Gap of an XYZ ferromagnet at its factorizing field on the breathing pyrochlore lattice

Spins ½ sit on the breathing pyrochlore lattice (each site has 3 up-tetrahedron bonds and 3 down-tetrahedron bonds). H sums a term h over the bonds: P + 3Q on up-tetrahedron bonds and 2P + 2Q on down-tetrahedron bonds, where P projects on 3|↑↑⟩ − 4|↓↓⟩ and Q on the singlet. Bound the least nonzero level Δ in the limit of large tori.

All bounds are rounded outwards (lower ones down, upper ones up). The percentage width comes from the printed bounds.

In Pauli matrices, h = 1 − (99/100)XX′ − (51/100)YY′ − (1/2)ZZ′ − (7/100)(Z + Z′) on up-tetrahedron bonds and h = 1 − (49/50)XX′ − (1/50)YY′ − (7/50)(Z + Z′) on down-tetrahedron bonds. The two uniform products of |↑⟩ ± (√3/2)|↓⟩ have zero energy, and overlap by 1/7 per site.

Upper bounds. Call one ground state's spin 0 and the orthogonal spin 1. Then h on up-tetrahedron bonds gives 01 the energy 99/50 and 11 the energy 1/25, with amplitude −51/50 for 01 ↔ 10 and −2√3/25 for 01 ↔ 11; h on down-tetrahedron bonds gives 01 the energy 49/25 and 11 the energy 2/25, with amplitude −1/25 for 01 ↔ 10 and −4√3/25 for 01 ↔ 11. Waves of a few flips become orthogonal to both ground states on large tori. One flip spread evenly over all sites costs 3 × 24/25 + 3 × 48/25 = 216/25. The normalized uniform waves of one flip, two on up-tetrahedron bonds and two on down-tetrahedron bonds have the matrix [[216/25,−6√2/25,−12√2/25], [−6√2/25,391/25,0], [−12√2/25,0,491/25]], whose lowest level gives Δ ≤ 8.59. Bloch waves of all configurations within 1, 2 moves of one flip (16, 96 per cell, 0.05 s) give 8.59, 8.58, and 99.3% of the best one's weight is on single flips. Allowing up to 4 moves gains nothing in the first 3 digits.

Lower bounds come from H² ≥ γH. In H², products of disjoint bonds are ≥ 0, and adjacent ones obey {h,h′} ≥ −c(h + h′), with c set by the worse parity sector of three spins:
down-tetrahedron then down-tetrahedron, on ↑↑↑, ↓↓↑, ↓↑↓, ↑↓↓: h + h′ = [[36,−24,0,−24], [−24,57,−25,0], [0,−25,50,−25], [−24,0,−25,57]]/25, {h,h′} = [[648,−1032,1200,−1032], [−1032,1600,−1425,1201], [1200,−1425,1250,−1425], [−1032,1201,−1425,1600]]/625, c = 7/25
down-tetrahedron then up-tetrahedron, on ↓↑↑, ↑↓↑, ↑↑↓, ↓↓↓: h + h′ = [[68,−50,0,−24], [−50,125,−75,0], [0,−75,111,−48], [−24,0,−48,96]]/50, {h,h′} = [[900,−2325,2451,−1368], [−2325,3750,−3225,2400], [2451,−3225,2700,−2568], [−1368,2400,−2568,2048]]/1250, c = 0.4455 ≤ 0.446
up-tetrahedron then up-tetrahedron, on ↓↑↑, ↑↓↑, ↑↑↓, ↓↓↓: h + h′ = [[93,−75,0,−24], [−75,150,−75,0], [0,−75,93,−24], [−24,0,−24,64]]/50, {h,h′} = [[2700,−6975,6201,−2568], [−6975,11250,−6975,3600], [6201,−6975,2700,−2568], [−2568,3600,−2568,2048]]/2500, c = 0.7529 ≤ 0.753
Also h ≤ h² ≤ 3h on up-tetrahedron bonds and h² = 2h on down-tetrahedron bonds. So the weakest bonds, the up-tetrahedron ones, are left with γ = 1 − 4 × 0.753 − 6 × 0.446 ≈ −4.7, which proves nothing.

Knabe's argument squares the star of bonds at each site, which counts each adjacent pair once and each h² twice. The star of 6 has gap ≥ 1.665. Then the weakest bonds, the up-tetrahedron ones, are left with γ = 1.665 + 1.665 − 3, and Δ ≥ 0.33.
The triangles of bonds have gap 43/25 or 86/25. Square each instead, correct the count of h², and pay c for the adjacent pairs left over. Then the weakest bonds, the up-tetrahedron ones, are left with γ = 2 × 1.72 − 3 − 6 × 0.446 ≈ −2.2, which proves nothing.

A semidefinite program instead splits H² − γH, sharing out its nearby products and each P and Q among clusters so that every cluster's operator is ≥ 0:
clusters added | shapes so far | unknown weights | Δ ≥ | seconds
three connected sites | 3 | 8 | 2.06 | 0.03
a site with its neighbours and all their mutual bonds | 4 | 28 | 4.54 | 0.1
loops of 3 and 6 sites | 5 | 36 | 5.65 | 0.2
all connected sets of 4 | 13 | 88 | 5.94 | 0.3
all connected sets of 5 | 29 | 316 | 7.80 | 0.9
two loops with a common bond, up to 7 sites | 31 | 368 | 8.45 | 2
Without the products of disjoint bonds, the last row would give 4.02.

So 8.45 ≤ Δ ≤ 8.58, a width of 1.5% of the upper bound.